Casimir bounds for a Heisenberg magnet in a field on an infinite decorated chain of three sites per cell

Site i has spin sᵢ and spin vector Sᵢ (ħ = 1). H is the sum of h over all shifts of the site numbers by multiples of 3. Enclose the ground-state energy per cell, e₀, for
  h = 5S₁·S₃ + 5S₁·S₅ + 5S₂·S₃ + 5S₂·S₅ + 2S₂·S₆ + 2S₃·S₆ − 17(S₁ᶻ + S₂ᶻ + S₃ᶻ), with spin 1 on sites 1 and 3; 1/2 on site 2

Bounds are rounded outwards (lower ones down, upper ones up). Percentages come from the rounded numbers as printed.

Giving each term its own lowest eigenvalue, e₀ ≥ −289/4. Larger blocks can do better, and the addition of angular momenta solves some of them. Translates of a term count as the same term.

If the spins of two groups of sites add up to p ≥ q, the scalar product of their spin vectors is at least −q(p + 1). Two groups of sites whose spins add up to p and q have, at total spin S, a scalar product of at least [S(S+1) − p(p+1) − q(q+1)]/2. When a block's field μ equals one of its allowed values of S, S(S+1)/2 − μS is least there. Allowing single bonds to take shares of the field, write h as the sum of the left sides in
  5[S₁·S₃ − 2(S₁ + S₃)ᶻ] ≥ 5[(6 − 2·2)/2 − 4] = −15
  (1/3)S₁·S₅ ≥ −(1/3)·(1/2)·2 = −1/3
  (14/3)[S₁·S₅ − (3/2)(S₁ + S₅)ᶻ] ≥ (14/3)[(15/4 − 2 − 3/4)/2 − 9/4] = −49/6
  5[S₅·S₂ − (S₂ + S₅)ᶻ] ≥ 5[(2 − 2·(3/4))/2 − 1] = −15/4
  5S₂·S₃ ≥ −5·(1/2)·2 = −5
  2S₂·S₆ ≥ −2·(1/2)·2 = −2
  (1/2)[S₆·S₃ − (S₃ + S₆)ᶻ] ≥ (1/2)[(2 − 2·2)/2 − 1] = −1
  (3/2)[S₆·S₃ − 2(S₃ + S₆)ᶻ] ≥ (3/2)[(6 − 2·2)/2 − 4] = −9/2
The shared terms add up: −5·2 − (14/3)·(3/2) = −17 for S₁ᶻ; −5·2 − (1/2)·2 − (3/2)·4 = −17 for S₃ᶻ; 1/3 + 14/3 = 5 for S₁·S₅; −(14/3)·(3/2) − 5·2 = −17 for S₂ᶻ; 1/2 + 3/2 = 2 for S₃·S₆. So e₀ ≥ −159/4 = −39.75.

Allowing stars (a site with some of its neighbours), write h as the sum of the left sides in
  (14/3)[S₁·S₃ − 2(S₁ + S₃)ᶻ] ≥ (14/3)[(6 − 2·2)/2 − 4] = −14
  (43/9)[S₁·S₅ − (3/2)(S₁ + S₅)ᶻ] ≥ (43/9)[(15/4 − 2 − 3/4)/2 − 9/4] = −301/36
  2[S₅·S₂ − (S₂ + S₅)ᶻ] ≥ 2[(2 − 2·(3/4))/2 − 1] = −3/2
  (2/3)S₅·(S₂ + S₆ + S₈) ≥ −(2/3)·(1/2)·3 = −1
  (11/18)S₅·(S₂ + S₆ + S₈ + S₉) ≥ −(11/18)·(1/2)·4 = −11/9
  (2/9)S₅·(S₁ + S₂ + S₆ + S₈ + S₉) ≥ −(2/9)·(1/2)·5 = −5/9
  (7/6)[S₆·(S₂ + S₅) − (S₂ + S₅ + S₆)ᶻ] ≥ (7/6)[(2 − 2·2)/2 − 1] = −7/3
  2[S₆·(S₃ + S₅) − (3/2)(S₃ + S₅ + S₆)ᶻ] ≥ 2[(15/4 − 2 − 15/4)/2 − 9/4] = −13/2
  (1/3)[S₃·(S₁ + S₂) − (3/2)(S₁ + S₂ + S₃)ᶻ] ≥ (1/3)[(15/4 − 2 − 15/4)/2 − 9/4] = −13/12
Here 14/3 + 1/3 = 5 for S₁·S₃; −(14/3)·2 − (43/9)·(3/2) − (1/3)·(3/2) = −17 for S₁ᶻ; −(14/3)·2 − 7/6 − 2·3 − (1/3)·(3/2) = −17 for S₃ᶻ; 43/9 + 2/9 = 5 for S₁·S₅; −(43/9)·(3/2) − 2·2 − (7/6)·2 − 2·(3/2) − (1/3)·(3/2) = −17 for S₂ᶻ; 2 + (2/3)·2 + (11/18)·2 + (2/9)·2 = 5 for S₂·S₅; 2/3 + 11/18 + 2/9 + 7/6 + 2 + 1/3 = 5 for S₂·S₃; 11/18 + 2/9 + 7/6 = 2 for S₂·S₆. So e₀ ≥ −329/9 ≥ −36.5556.

Over all pairs of a group with total spin S, Σ Sᵢ·Sⱼ = [S(S+1) − Σ sᵢ(sᵢ+1)]/2. Allowing fully connected groups, write h as the sum of the left sides in
  (203/47)[S₁·S₃ − 2(S₁ + S₃)ᶻ] ≥ (203/47)[(6 − 2·2)/2 − 4] = −609/47
  (230/47)[S₁·S₅ − (3/2)(S₁ + S₅)ᶻ] ≥ (230/47)[(15/4 − 2 − 3/4)/2 − 9/4] = −805/94
  (101/47)[S₅·S₂ − (S₂ + S₅)ᶻ] ≥ (101/47)[(2 − 2·(3/4))/2 − 1] = −303/188
  (42/47)[S₂·S₃ − (3/2)(S₂ + S₃)ᶻ] ≥ (42/47)[(15/4 − 3/4 − 2)/2 − 9/4] = −147/94
  (62/47)S₅·(S₂ + S₆ + S₈) ≥ −(62/47)·(1/2)·3 = −93/47
  (5/47)S₅·(S₁ + S₂ + S₆ + S₈) ≥ −(5/47)·(1/2)·4 = −10/47
  (32/47)[S₃·(S₁ + S₂) − (3/2)(S₁ + S₂ + S₃)ᶻ] ≥ (32/47)[(15/4 − 2 − 15/4)/2 − 9/4] = −104/47
  2[S₂·S₃ + S₂·S₆ + S₃·S₆ − (3/2)(S₂ + S₃ + S₆)ᶻ] ≥ 2[(15/4 − 3/4 − 2·2)/2 − 9/4] = −11/2
Here 203/47 + 32/47 = 5 for S₁·S₃; −(203/47)·2 − (230/47)·(3/2) − (32/47)·(3/2) = −17 for S₁ᶻ; −(203/47)·2 − (42/47)·(3/2) − (32/47)·(3/2) − 2·3 = −17 for S₃ᶻ; 230/47 + 5/47 = 5 for S₁·S₅; −(230/47)·(3/2) − (101/47)·2 − (42/47)·(3/2) − (32/47)·(3/2) − 2·(3/2) = −17 for S₂ᶻ; 101/47 + (62/47)·2 + (5/47)·2 = 5 for S₂·S₅; 42/47 + 62/47 + 5/47 + 32/47 + 2 = 5 for S₂·S₃. So e₀ ≥ −6505/188 ≥ −34.6011.

Allowing bipartite blocks (two groups with every bond between them), write h as the sum of the left sides in
  (190/47)[S₁·S₃ − 2(S₁ + S₃)ᶻ] ≥ (190/47)[(6 − 2·2)/2 − 4] = −570/47
  (212/47)[S₁·S₅ − (3/2)(S₁ + S₅)ᶻ] ≥ (212/47)[(15/4 − 2 − 3/4)/2 − 9/4] = −371/47
  (56/47)[S₅·S₂ − (S₂ + S₅)ᶻ] ≥ (56/47)[(2 − 2·(3/4))/2 − 1] = −42/47
  (60/47)S₅·(S₂ + S₆ + S₈) ≥ −(60/47)·(1/2)·3 = −90/47
  (22/47)[S₃·(S₁ + S₂) − (5/2)(S₁ + S₂ + S₃)ᶻ] ≥ (22/47)[(35/4 − 2 − 15/4)/2 − 25/4] = −209/94
  (76/47)[S₂·S₃ + S₂·S₆ + S₃·S₆ − (3/2)(S₂ + S₃ + S₆)ᶻ] ≥ (76/47)[(15/4 − 3/4 − 2·2)/2 − 9/4] = −209/47
  (18/47)[S₂·S₅ + S₂·S₆ + S₅·S₆ − (S₂ + S₅ + S₆)ᶻ] ≥ (18/47)[(2 − 2·(3/4) − 2)/2 − 1] = −63/94
  (23/47)[(S₁ + S₂)·(S₃ + S₅) − 2(S₁ + S₂ + S₃ + S₅)ᶻ] ≥ (23/47)[(6 − 2·(15/4))/2 − 4] = −437/188
  (18/47)[(S₂ + S₆)·(S₃ + S₅) − 2(S₂ + S₃ + S₅ + S₆)ᶻ] ≥ (18/47)[(6 − 2·(15/4))/2 − 4] = −171/94
Here 190/47 + 22/47 + 23/47 = 5 for S₁·S₃; −(190/47)·2 − (212/47)·(3/2) − (22/47)·(5/2) − (23/47)·2 = −17 for S₁ᶻ; −(190/47)·2 − (22/47)·(5/2) − (76/47)·3 − 18/47 − (23/47)·2 − (18/47)·4 = −17 for S₃ᶻ; 212/47 + 23/47 = 5 for S₁·S₅; −(212/47)·(3/2) − (56/47)·2 − (22/47)·(5/2) − (76/47)·(3/2) − (18/47)·2 − (23/47)·4 − (18/47)·4 = −17 for S₂ᶻ; 56/47 + (60/47)·2 + 18/47 + 23/47 + 18/47 = 5 for S₂·S₅; 60/47 + 22/47 + 76/47 + 18/47 + 23/47 + (18/47)·2 = 5 for S₂·S₃; 76/47 + 18/47 = 2 for S₂·S₆, S₃·S₆. So e₀ ≥ −6451/188 ≥ −34.3139.

For an upper bound, take the state, repeated every six sites, with
  S₅ and S₁ + S₆ + S₈ (spin 5/2) coupled to spin 2 up, with scalar product −7/4 and ⟨S₁ᶻ⟩ = ⟨S₆ᶻ⟩ = 14/15, ⟨S₅ᶻ⟩ = −1/3, ⟨S₈ᶻ⟩ = 7/15
  S₃ᶻ = S₄ᶻ = 1
In a group of sites at its largest spin p, Sᵢ acts as sᵢ/p times the group's spin, and an inner bond gives sᵢsⱼ. The moments follow from a rule: if spins p and q are coupled to total spin S with Sᶻ = S, the first has the mean z component [S(S+1) + p(p+1) − q(q+1)]/(2S + 2). A bond between separate factors of the state gives ⟨Sᵢᶻ⟩⟨Sⱼᶻ⟩. Two cells give e₀ ≤ [5·(14/15) + 5·(−7/10) + 5·(7/15) + 5·(7/15)·(−1/3) + 2·(7/15)·(14/15) + 2·(14/15) + 5·(14/15) + 5·(7/15) + 5·(−7/10) + 5·(−7/20) + 2·(−1/3) + 2·(14/15) − 17·4]/2 = −29.795.

Hence −34.3139 ≤ e₀ ≤ −29.795, a gap of 15% of the trial energy's depth below the spectrum's mean (at 0). A ring of 9 sites gives −30.754 (uncertified).